Ground-state energy of soft matter in the plane with the dome-shaped repulsion max(0, 1 − (r/2.1)²)³

Identical classical particles lie in the plane at mean density 1, with the pair energy v(r) = max(0, 1 − (r/2.1)²)³. They may coincide. Bound e₀, the infimum of the energy per particle e over all periodic configurations, with any cell and any number of particles in it.

Bounds are rounded outwards (lower ones down, upper ones up). Unless stated otherwise, gaps come from the printed bounds, and shares of the gap are rounded so that they add up.

Poisson summation gives, for any smooth and rapidly falling radial h,
e = [ĥ(0) − h(0)]/2 + ½ Σ n (v − h)(r) + ½ Σ m ĥ(k),
where n is the mean number of partners at distance r, m ≥ 0 is the Bragg intensity at |k| > 0 (1 for each reciprocal vector of a lattice), and transforms use exp(−2πik·x). The first term is Cohn and Kumar's bound if h ≤ v and ĥ ≥ 0. Numerically v̂(0) = 3.4636, and v̂ dips to −0.055 at k = 0.67, so h = v isn't allowed. The triangular crystal has its first Bragg shell at 1.075, and putting that at the dip would take (1.075/0.67)² = 2.6 particles per site.

The best trial crystal from a wider scan, and four of its rivals, with each pair on a site costing v(0) = 1. Both v and e use the unrounded r, and e covers all shells, with the tail bounded.
crystal | per site | first three r (n) on other sites | v(r) | e, at most
triangular | 3 | 1.861 (18), 3.224 (18), 3.722 (18) | 0.00987, 0, 0 | 1.0889
triangular | 2 | 1.52 (12), 2.632 (12), 3.039 (12) | 0.108, 0, 0 | 1.1485
square | 2 | 1.414 (8), 2 (8), 2.828 (8) | 0.163, 0.000804, 0 | 1.157
square | 3 | 1.732 (12), 2.449 (12), 3.464 (12) | 0.0327, 0, 0 | 1.197
kagome | 1 | 0.931 (4), 1.612 (4), 1.861 (6) | 0.519, 0.0694, 0.00987 | 1.207
Thick alternating slabs of two crystals do better: triangular with 3 per site (volume 0.95 per particle, e ≤ 1.1471) and triangular with 2 per site (volume 1.18 per particle, e ≤ 0.8347). The lever rule gives them 18/23 and 5/23 of the particles, so e₀ ≤ 1.0792.

A certificate of degree 3. With x = 0.4πr² and y = πk²/0.4, the transform takes x, x², x³ times e⁻ˣ to 1 − y, 2 − 4y + y², 6 − 18y + 9y² − y³ times 0.4^(−1) e⁻ʸ. So
h = (0.9996 + 0.1499x + 0.236x² − 0.06568x³) e⁻ˣ has
ĥ = 0.4^(−1) (1.22742 + 0.08834y − 0.35512y² + 0.06568y³) e⁻ʸ.
Interval arithmetic proves h ≤ v and ĥ ≥ 0. It's nearly tight at r = 0 (v = 1.000, h = 0.9996), r = 1.77 (v = 0.02429, h = 0.02419) and k = 0.66 (ĥ = 0.00026). With ĥ(0) = 3.0686 it gives e₀ ≥ 1.034.

Higher degrees, verified in the same way, with the best of five widths. Gaps are relative to the correlation energy, 0.6526, by which the upper bound undercuts the 1.7318 of uncorrelated particles. The shells (uncertified) are the first with a weight over 0.001 in the relaxed optimum, the cheapest n, m ≥ 0 that obey Poisson's formula to that degree. No configuration need have them.
degree | x/πr² | r (n) | k (m) | lower bound | gap | seconds (for that width)
3 | 0.4 | 0 (1.68), 1.775 (16.9) | 0.662 (6.29) | 1.0361 | 6.6% | 0.03
7 | 0.4 | 0 (1.65), 1.751 (16), 3.133 (25.2) | 0.661 (6.03), 1.18 (9.42) | 1.0514 | 4.3% | 0.07
15 | 0.4 | 0 (1.65), 1.749 (15.9), 3.032 (16.2) | 0.66 (6), 1.145 (6.1) | 1.0530 | 4.0% | 0.09
27 | 0.5 | 0 (1.65), 1.749 (15.9), 3.029 (15.9) | 0.66 (6), 1.144 (6) | 1.0530 | 4.0% | 0.2
Degree 41 gave no better verified bound. So 1.0530 ≤ e₀ ≤ 1.0792.

The gap, from unrounded values, shell by shell in the best trial state (within a slab, m is multiplied by its density):
crystal, per site | shell | n or m | share of gap
triangular, 3 | r = 0 | 2 | under 0.1%
triangular, 3 | r = 1.814 | 18 | 14.3%
triangular, 3 | k = 0.637 | 6.32 | 19.9%
triangular, 3 | k = 1.102 | 6.32 | 1.3%
triangular, 2 | r = 0 | 1 | under 0.1%
triangular, 2 | r = 1.651 | 12 | 6.4%
triangular, 2 | k = 0.699 | 5.08 | 7.6%
triangular, 2 | k = 1.212 | 5.08 | 0.1%
The density difference between the slabs, which is intensity near k = 0, supplies 47.8%. Farther shells supply 2.6%.

The last h also proves e₀ ≥ 1.553ρ − 0.5 at every density ρ. If no two particles are closer than r₀, h ≤ v is only needed beyond it, and degree 41 gives e ≥ 1.0554 for r₀ = 0.1, e ≥ 1.0678 for r₀ = 0.2 and e ≥ 1.0882 for r₀ = 0.3. So no configuration that keeps all particles 0.3 apart can reach e₀.